Lehmann's and Ritz's bounds from two functions for a quartic single well

(a) A particle on the line has H = −d²/dx² + V with V = x⁴/5 + x/4 (ħ²/2m = 1). E₀ < E₁ < … are its levels. Enclose E₀ and E₁ with 2 × 2 matrices.
(b) As in (a), with V = x⁴/2 + x/4.

Bounds, including those on roots, are rounded outwards (lower ones down, upper ones up). Percentage gaps come from the rounded numbers as printed.

(a) The harmonic potential V₀ = x² + x/4 has levels eₙ = (2n + 1) − 1/64. Since
  V − V₀ + 5/4 = x⁴/5 − x² + 5/4 = (1/5)(x² − 5/2)² ≥ 0
min–max gives E₂ ≥ 319/64 − 5/4 = 239/64 > 11/3.

Put K = H − 11/3, and take χ₁ = φ = e^(−x²/2) and χ₂ = xφ. Then Kχ₁ = (x⁴/5 − x² + x/4 − 8/3)φ and Kχ₂ = (x⁵/5 − x³ + x²/4 − 2x/3)φ. Averaging over the normalized φ², x is Gaussian with mean 0 and variance 1/2, so ⟨x⟩ = 0, ⟨x²⟩ = 1/2, ⟨x³⟩ = 0, ⟨x⁴⟩ = 3/4, ⟨x⁵⟩ = 0, ⟨x⁶⟩ = 15/8, ⟨x⁷⟩ = 0, ⟨x⁸⟩ = 105/16, ⟨x⁹⟩ = 0 and ⟨x¹⁰⟩ = 945/32. Then
  A₁₁ = (χ₁, Kχ₁) = ⟨x⁴/5 − x² + x/4 − 8/3⟩ = 3/20 − 1/2 − 8/3 = −181/60
  A₁₂ = (χ₁, Kχ₂) = ⟨x⁵/5 − x³ + x²/4 − 2x/3⟩ = 1/8
  A₂₂ = (χ₂, Kχ₂) = ⟨x⁶/5 − x⁴ + x³/4 − 2x²/3⟩ = 3/8 − 3/4 − 1/3 = −17/24
  B₁₁ = (Kχ₁, Kχ₁) = ⟨x⁸/25 − 2x⁶/5 + x⁵/10 − x⁴/15 − x³/2 + 259x²/48 − 4x/3 + 64/9⟩ = 21/80 − 3/4 − 1/20 + 259/96 + 64/9 = 13351/1440
  B₁₂ = (Kχ₁, Kχ₂) = ⟨x⁹/25 − 2x⁷/5 + x⁶/10 + x⁵/3 − x⁴/2 + 163x³/48 − 5x²/6 + 16x/9⟩ = 3/16 − 3/8 − 5/12 = −29/48
  B₂₂ = (Kχ₂, Kχ₂) = ⟨x¹⁰/25 − 2x⁸/5 + x⁷/10 + 11x⁶/15 − x⁵/2 + 67x⁴/48 − x³/3 + 4x²/9⟩ = 189/160 − 21/8 + 11/8 + 67/64 + 2/9 = 3457/2880
and the overlaps are S = [[1, 0], [0, 1/2]]. A is negative definite, with determinant 6109/2880.

Write E = 11/3 − s. Ritz's det(A + sS) = 0 is 1440s² − 6384s + 6109 = 0, with roots of at least 3.035 and 1.397. Lehmann's det(B + sA) = 0 is 8796960s² − 41626848s + 44640607 = 0, with roots of at most 3.09 and 1.643. The latter is Ritz's method for 1/K on the vectors Kχ, and gives lower bounds on E₀ and E₁, since K has no third negative level.

So 0.576 ≤ E₀ ≤ 0.632 and 2.023 ≤ E₁ ≤ 2.270, gaps of 3.5% and 15% of the numerical spacing. The uncertified numerical values are 0.5961 and 2.2191.

(b) The harmonic potential V₀ = 16x²/9 + 16x/45 has levels eₙ = (4/3)(2n + 1) − 4/225. Since
  V − V₀ + 26/15 = x⁴/2 − 16x²/9 − 19x/180 + 26/15 = (1/2)(x² − 11/6)² + (19/360)(x − 1)² + x²/360 ≥ 0
min–max gives E₂ ≥ 1496/225 − 26/15 = 1106/225 > 24/5.

Put K = H − 24/5, and take χ₁ = φ = e^(−3x²/4) and χ₂ = xφ. Then Kχ₁ = (x⁴/2 − 9x²/4 + x/4 − 33/10)φ and Kχ₂ = (x⁵/2 − 9x³/4 + x²/4 − 3x/10)φ. Averaging over the normalized φ², x is Gaussian with mean 0 and variance 1/3, so ⟨x⟩ = 0, ⟨x²⟩ = 1/3, ⟨x³⟩ = 0, ⟨x⁴⟩ = 1/3, ⟨x⁵⟩ = 0, ⟨x⁶⟩ = 5/9, ⟨x⁷⟩ = 0, ⟨x⁸⟩ = 35/27, ⟨x⁹⟩ = 0 and ⟨x¹⁰⟩ = 35/9. Then
  A₁₁ = (χ₁, Kχ₁) = ⟨x⁴/2 − 9x²/4 + x/4 − 33/10⟩ = 1/6 − 3/4 − 33/10 = −233/60
  A₁₂ = (χ₁, Kχ₂) = ⟨x⁵/2 − 9x³/4 + x²/4 − 3x/10⟩ = 1/12
  A₂₂ = (χ₂, Kχ₂) = ⟨x⁶/2 − 9x⁴/4 + x³/4 − 3x²/10⟩ = 5/18 − 3/4 − 1/10 = −103/180
  B₁₁ = (Kχ₁, Kχ₁) = ⟨x⁸/4 − 9x⁶/4 + x⁵/4 + 141x⁴/80 − 9x³/8 + 1193x²/80 − 33x/20 + 1089/100⟩ = 35/108 − 5/4 + 47/80 + 1193/240 + 1089/100 = 83821/5400
  B₁₂ = (Kχ₁, Kχ₂) = ⟨x⁹/4 − 9x⁷/4 + x⁶/4 + 261x⁵/80 − 9x⁴/8 + 653x³/80 − 9x²/10 + 99x/100⟩ = 5/36 − 3/8 − 3/10 = −193/360
  B₂₂ = (Kχ₂, Kχ₂) = ⟨x¹⁰/4 − 9x⁸/4 + x⁷/4 + 381x⁶/80 − 9x⁵/8 + 113x⁴/80 − 3x³/20 + 9x²/100⟩ = 35/36 − 35/12 + 127/48 + 113/240 + 3/100 = 541/450
and the overlaps are S = [[1, 0], [0, 1/3]]. A is negative definite, with determinant 5981/2700.

Write E = 24/5 − s. Ritz's det(A + sS) = 0 is 900s² − 5040s + 5981 = 0, with roots of at least 3.892 and 1.707. Lehmann's det(B + sA) = 0 is 21531600s² − 130846210s + 178594969 = 0, with roots of at most 4.007 and 2.071.

So 0.793 ≤ E₀ ≤ 0.908 and 2.729 ≤ E₁ ≤ 3.093, gaps of 5.3% and 17% of the numerical spacing. The uncertified numerical values are 0.8286 and 3.0142.